Bounds on the charge gap of a C₁₂H₁₂ non-Kekulé diradical with one pentagon in the Hubbard model

The molecule is C₁₂H₁₂, with the SMILES [CH2]C(=C)C=C1C=CC(C([CH2])=C)=C1. Its 12 carbons, numbered in that order, have one π orbital each, and the 12 bonds are 1–2–3, 4–5–…–10, 2–4, 5–12, 8–12 and 9–11. The Hamiltonian is H = −t Σ hᵢⱼ + U Σ nᵢ↑nᵢ↓, where hᵢⱼ = Σσ (c†ᵢσ cⱼσ + h.c.) hops along a bond. Here t = 1 and U = 1, so energies are in units of t.

E(N) is the lowest energy of this finite lattice model with N π electrons and any spin. We bound Δ = E(13) + E(11) − 2E(12), the model's ionization energy less its electron affinity.

Bounds are rounded outwards (lower ones down, upper ones up). Differences and percentages come from the printed numbers.

The Hückel levels are −2.301, −1.854, −1.480, −0.788, −0.561, 0 (twice), 0.192, 1.165, 1.520, 2 and 2.107, so 12 free electrons leave an open shell, with two in the two orbitals at 0.

energy | N = 11 | N = 12 | N = 13 | second difference
free electrons | −13.968 | −13.968 | −13.968 | 0.000
least interaction energy | 0 | 0 | 1 | 1
best determinant found (upper bounds) | −11.474 | −11.228 | −10.648 | 0.334
Lanczos vector (upper bounds) | −11.668 | −11.415 | −10.794 | 0.368

The Lanczos vectors have spins 1/2, 0 and 3/2. To prove Δ > 0, lower bounds on E(11) and E(13) must add up to more than 2×(−11.415) = −22.830. For each N we minimize ⟨H⟩ over moments for which ⟨A†B⟩ is a positive semidefinite matrix and ⟨A†(Σnᵢ − N)⟩ = 0, averaging over the four permutations of the atoms that preserve H, and verify the dual solution in interval arithmetic. For N = 11 and 13 every multiplet has a member with total Sᶻ = ½, so that is fixed too. Rung 0 draws A and B from 1, cᵢσ, nᵢ, nᵢ↑nᵢ↓, cᵢ↑cᵢ↓ and the spins Sᵢ, and each later rung adds a family, all together with adjoints, spin-rotated images and i ↔ j.

rung | added | most moments | seconds | E(11) ≥ | E(12) ≥ | E(13) ≥ | Δ ≥ | Δ ≤
0 | – | 635 | 1.4 | −13.825 | −13.807 | −12.878 | −3.873 | 5.152
1 | nᵢ↓cᵢ↑ on the 12 atoms | 913 | 2.4 | −11.982 | −11.775 | −11.197 | −0.349 | 1.088
2 | Sᶻᵢcⱼ↑ + S⁻ᵢcⱼ↓ on the 12 bonds | 1955 | 14 | −11.812 | −11.557 | −10.959 | 0.059 | 0.652
3 | Sᶻᵢcₖ↑ + S⁻ᵢcₖ↓ on the 16 pairs i, k two bonds apart | 4349 | 79 | −11.726 | −11.461 | −10.866 | 0.238 | 0.460

Rung 2 is the first to prove Δ > 0. By the last, 12 electrons are favoured over both 11 and 13 for every chemical potential between −11.415 + 11.726 = 0.311 and −10.866 + 11.415 = 0.549. The last brackets on the three energies are 0.058, 0.046 and 0.072 wide, which makes that on Δ 0.222 wide, or 60% of the trial states' |Δ|.

Rung 2 gives these bounds when it is told less about the sector.

rung 2 with | E(11) ≥ | E(12) ≥ | E(13) ≥ | Δ ≥ | Δ ≤
no condition on Sᶻ | −11.838 | −11.557 | −10.964 | 0.028 | 0.652
only ⟨Σnᵢ⟩ = N | −11.838 | −11.557 | −10.964 | 0.028 | 0.652

These are some of the last rung's uncertified moments, with the symmetry-averaged trial states' in brackets.

moment | N = 11 | N = 12 | N = 13
⟨n₁⟩ | 0.805 (0.946) | 0.949 (0.951) | 1.056 (1.031)
⟨n₂⟩ | 0.959 (0.987) | 0.988 (0.988) | 1.025 (1.020)
⟨n₄⟩ | 0.795 (0.780) | 0.820 (0.796) | 1.031 (1.085)
⟨n₅⟩ | 1.005 (1.020) | 1.022 (1.020) | 1.097 (1.117)
⟨n₆⟩ | 1.068 (1.082) | 1.080 (1.080) | 1.150 (1.169)
⟨n₇⟩ | 1.048 (1.056) | 1.061 (1.058) | 1.128 (1.148)
⟨n₈⟩ | 1.042 (1.059) | 1.054 (1.053) | 1.122 (1.146)
Σ⟨nᵢ↑nᵢ↓⟩ | 1.955 (2.071) | 2.254 (2.322) | 2.750 (2.796)

For other values of U rung 2 gives:

U | E(11) | E(12) | E(13) | Δ ≥ | trial Δ | Δ ≤
2 | [−10.275, −9.822] | [−9.644, −9.321] | [−8.483, −8.176] | −0.116 | 0.644 | 1.290
4 | [−8.300, −7.524] | [−6.974, −6.398] | [−4.463, −3.874] | 0.033 | 1.398 | 2.550
8 | [−6.330, −5.327] | [−4.230, −3.662] | [1.595, 2.431] | 2.589 | 4.428 | 5.564
16 | [−4.884, −3.872] | [−2.251, −1.907] | [11.098, 11.990] | 10.028 | 11.932 | 12.620